Weighted cluster bounds for the spinless t–V model on the honeycomb bilayer at n = 1/2

Spinless fermions move on an infinite two-dimensional lattice with sites A, B, C and D in each cell. Each cell's bonds, with the far end's cell offset in brackets, are of two types:
  α: A–B, C–D, B–A(1,0), D–C(1,0), B–A(0,1), D–C(0,1), with t = 1, V = 1
  β (between the layers): A–C, B–D, with t = 0.5, V = 0.5
Each site has four bonds.

  H = Σ_bonds [−t T_ij + V q_i q_j],

with T_ij = c†_i c_j + h.c. and q_i = n_i − ½. There are n = 1/2 fermions per site, or 2 per cell, and e is the ground-state energy per site. How well do clusters of 2 to 14 sites bound e from below?

Bounds are rounded outwards (lower ones down, upper ones up). Unless stated otherwise, gaps and percentages come from the printed numbers.

Single bonds. First write H as a sum of two-site operators h.
  α, 6 per cell: h = −T_12 + q_1 q_2. With N = 0 to 2 fermions the lowest levels are 0.25, −1.25 and 0.25.
  β, 2 per cell: h = −0.5 T_12 + 0.5 q_1 q_2. The levels are 0.125, −0.625 and 0.125.
The minima add, so e ≥ [6 × (−1.25) + 2 × (−0.625)]/4 = −2.1875.

Upper bounds come from trial states. Uncorrelated sites, filled at random, have energy 0. A Hartree–Fock state (densities that differ by up to 0.44 on equivalent sites) gives e ≤ −0.9051. Separate strips holding 11/12 of the bonds, in matrix-product states of bond dimension 50, give e ≤ −0.8540. A gap is the distance from a lower bound to −0.9051, relative to the energy 0.9051 gained over the uncorrelated sites.

Anderson's clusters. Averaging a ground state over the lattice's symmetries keeps its energy and gives equivalent terms equal means. All sites are equivalent. So if a cluster operator h has the same total coefficient, for each type of term, as one cell of H, then 4e = ⟨h⟩, which is at least the lowest level λ of h over all sectors of particle number. Particle–hole symmetry makes a chemical potential unnecessary. A cluster's means refer to the lowest state of h, or to a mixture if there are several. The table gives the lower bound on e when each total is shared equally, and when the shares are optimized. Sites are named by position, so B10 is site B of cell (1,0).
row | sites | shape | bonds | largest sector | equal weights | optimized | gap | seconds
(a) | A00 B00 C00 | path | 1α 1β | 3 | −1.8912 | −1.8912 | 109% | <0.1
(b) | A00 B00 C00 D00 | 4-ring | 2α 2β | 6 | −1.8764 | −1.8764 | 107% | <0.1
(c) | A00 B00 D00 A01 | star | 2α 1β | 6 | −1.3012 | −1.3012 | 44% | <0.1
(d) | A00 B00 C00 D00 A01 | 4-ring, one dangling site | 3α 2β | 10 | −1.4758 | −1.2953 | 43% | <0.1
(e) | A00 B00 D00 A01 A10 | star | 3α 1β | 10 | −1.0761 | −1.0761 | 19% | <0.1
(f) | A00 B00 C00 D00 A01 C01 | two 4-rings | 4α 3β | 20 | −1.3618 | −1.2906 | 43% | <0.1
(g) | A00 B00 C00 D00 A01 A10 | 4-ring, two dangling sites | 4α 2β | 20 | −1.2522 | −1.0694 | 18% | <0.1
(h) | A00 B00 C00 D00 A01 C01 A10 | two 4-rings, one dangling site | 5α 3β | 35 | −1.2125 | −1.0641 | 18% | 0.1
(i) | A00 B00 C00 D00 A01 C01 A10 C10 | three 4-rings | 6α 4β | 70 | −1.1589 | −1.0562 | 17% | <0.1
(j) | B00 D00 A01 B01 C01 D01 A10 B10 A11 | two 4-rings, 6-ring | 8α 3β | 126 | −1.2222 | −1.1993 | 33% | 0.2
(k) | A00 B00 C00 D00 A01 B01 C01 A10 C10 | three 4-rings, one dangling site | 7α 4β | 126 | −1.1842 | −1.0528 | 16% | 0.3
(l) | B00 D00 A01 B01 C01 D01 A10 B10 C10 A11 | three 4-rings, 6-ring | 9α 4β | 252 | −1.2477 | −1.1934 | 32% | 0.3
(m) | A01 B01 C01 D01 A02 C02 B10 A11 B11 C11 | three 4-rings, two dangling sites | 8α 4β | 252 | −1.1258 | −1.0400 | 15% | 0.4
(n) | B00 D00 A01 B01 C01 D01 A10 B10 C10 D10 A11 C11 | six 4-rings, two 6-rings | 12α 6β | 924 | −1.1865 | −1.1865 | 31% | 0.2
(o) | A01 B01 C01 D01 A02 C02 B10 D10 A11 B11 C11 D11 | five 4-rings | 10α 6β | 924 | −1.1563 | −1.0338 | 14% | 0.6
(p) | A00 B00 C00 D00 A01 B01 C01 D01 A10 B10 C10 D10 A11 C11 | seven 4-rings, two 6-rings | 14α 7β | 3432 | −1.1407 | −1.0438 | 15% | 5
(q) | A01 B01 C01 D01 A02 C02 A10 B10 D10 A11 B11 C11 D11 A20 | five 4-rings, two dangling sites | 12α 6β | 3432 | −1.1216 | −1.0182 | 12% | 6
With equal weights (d), (f), (g), (h), (i), (j), (k), (l), (m), (n), (o), (p) and (q) each lose to some smaller cluster. Optimized, (g) with 6 sites beats every equal-weight row. At equal size, optimized (c) beats (b), (e) beats (d), (g) beats (f), (m) beats (l), (o) beats (n) and (q) beats (p) despite having fewer bonds.

Number the sites as listed, from 1. Row (d) has bonds α 12 25 34, β 13 24. Its optimized weights round to
  h = −2.97 T_12 − 2.96 T_25 − 0.07 T_34 − 0.06 T_13 − 0.94 T_24 + 3.03 q_1 q_2 + 2.99 q_2 q_5 − 0.02 q_3 q_4 − 0.12 q_1 q_3 + 1.12 q_2 q_4.
With 0, 1, 2, … fermions the lowest levels are about 1.75, −5.181, −5.181, −5.181, −5.181, 1.75. The proved minimum gives e ≥ −5.1813/4 ≥ −1.2954. A separate certificate, not shown, has less rounded coefficients, and its own minimum over all particle numbers gives −1.2953.

Row (f) has bonds α 12 25 34 46, β 13 24 56. Its optimized weights round to
  h = −6(T_12 + T_25 + T_34 + T_46)/4 − T_24 + 6(q_1 q_2 + q_2 q_5 + q_3 q_4 + q_4 q_6)/4 − 0.11(q_1 q_3 + q_5 q_6)/2 + 1.11 q_2 q_4.
The levels are about 1.75, −2.56, −5.161, −5.163, −5.161, −2.56, 1.75. The proved minimum gives e ≥ −5.1631/4 ≥ −1.2908. A separate certificate with less rounded coefficients gives −1.2906.

Row (g) has bonds α 12 25 26 34, β 13 24. Its optimized weights round to
  h = −2.2 T_12 − 3.69(T_25 + T_26)/2 − 0.11 T_34 − 0.05 T_13 − 0.95 T_24 + 1.05 q_1 q_2 + 5.18(q_2 q_5 + q_2 q_6)/2 − 0.23 q_3 q_4 + 0.14 q_1 q_3 + 0.86 q_2 q_4.
The levels are about 1.75, −4.281, −4.277, −4.21, −4.277, −4.281, 1.75. The proved minimum gives e ≥ −4.2811/4 ≥ −1.0703. A separate certificate with less rounded coefficients gives −1.0694.

Row (k) has bonds α 12 25 28 34 47 49 56, β 13 24 57 89. In its certificate, h is the sum over rows of the coefficient times the average of the operators.
operators | equal share | mean at equal shares (uncertified) | optimized coefficient, rounded
T_ij on α bonds, total −6:
  T_12, T_28 | 2/7 | 0.64 | −2.8
  T_25 | 1/7 | 0.34 | −1.41
  T_34, T_49 | 2/7 | 0.56 | −1.15
  T_47 | 1/7 | 0.57 | −0.57
  T_56 | 1/7 | 0.91 | −0.07
T_ij on β bonds, total −1:
  T_13, T_89 | 1/2 | 0.54 | −0.03
  T_24 | 1/4 | −0.01 | −0.91
  T_57 | 1/4 | 0.18 | −0.06
q_i q_j on α bonds, total 6:
  q_1 q_2, q_2 q_8 | 2/7 | −0.13 | 2.8
  q_2 q_5 | 1/7 | −0.05 | 1.59
  q_3 q_4, q_4 q_9 | 2/7 | −0.11 | 1.05
  q_4 q_7 | 1/7 | −0.11 | 0.59
  q_5 q_6 | 1/7 | −0.21 | −0.03
q_i q_j on β bonds, total 1:
  q_1 q_3, q_8 q_9 | 1/2 | −0.11 | −0.15
  q_2 q_4 | 1/4 | −0.02 | 1.22
  q_5 q_7 | 1/4 | −0.03 | −0.07
The levels are about 1.75, −2.85, −4.192, −4.211, −4.211, −4.211, −4.211, −4.192, −2.85, 1.75. The proved minimum gives e ≥ −4.2113/4 ≥ −1.0529. A separate certificate with less rounded coefficients gives −1.0528. Equal weights let ⟨T_56⟩ exceed ⟨T_25⟩ by 0.57, and the optimum brings both to about 0.54.

Reweighting (k) gains 0.1314, or 47% of its gap at equal weights. By the unrounded bounds of separate runs, reweighting only T_ij gives 76% of that gain and only q_i q_j gives 56%.

The gap 0.1477 of (k) splits among the terms of H by the difference of their uncertified means:
term | coefficient per site | mean in the bound | in the best trial state | part of the gap
T_ij on α bonds | −1.5 | 0.5415 | 0.4754 | 0.0992
T_ij on β bonds | −0.25 | 0.2188 | 0.0892 | 0.0324
q_i q_j on α bonds | 1.5 | −0.1174 | −0.1049 | 0.0188
q_i q_j on β bonds | 0.25 | −0.0391 | −0.0504 | −0.0028
These approximate parts add up to 0.1476.

Result: −1.0182 ≤ e ≤ −0.9051, a gap of 12%. The lower bound comes from row (q), by a separate certificate that is not shown.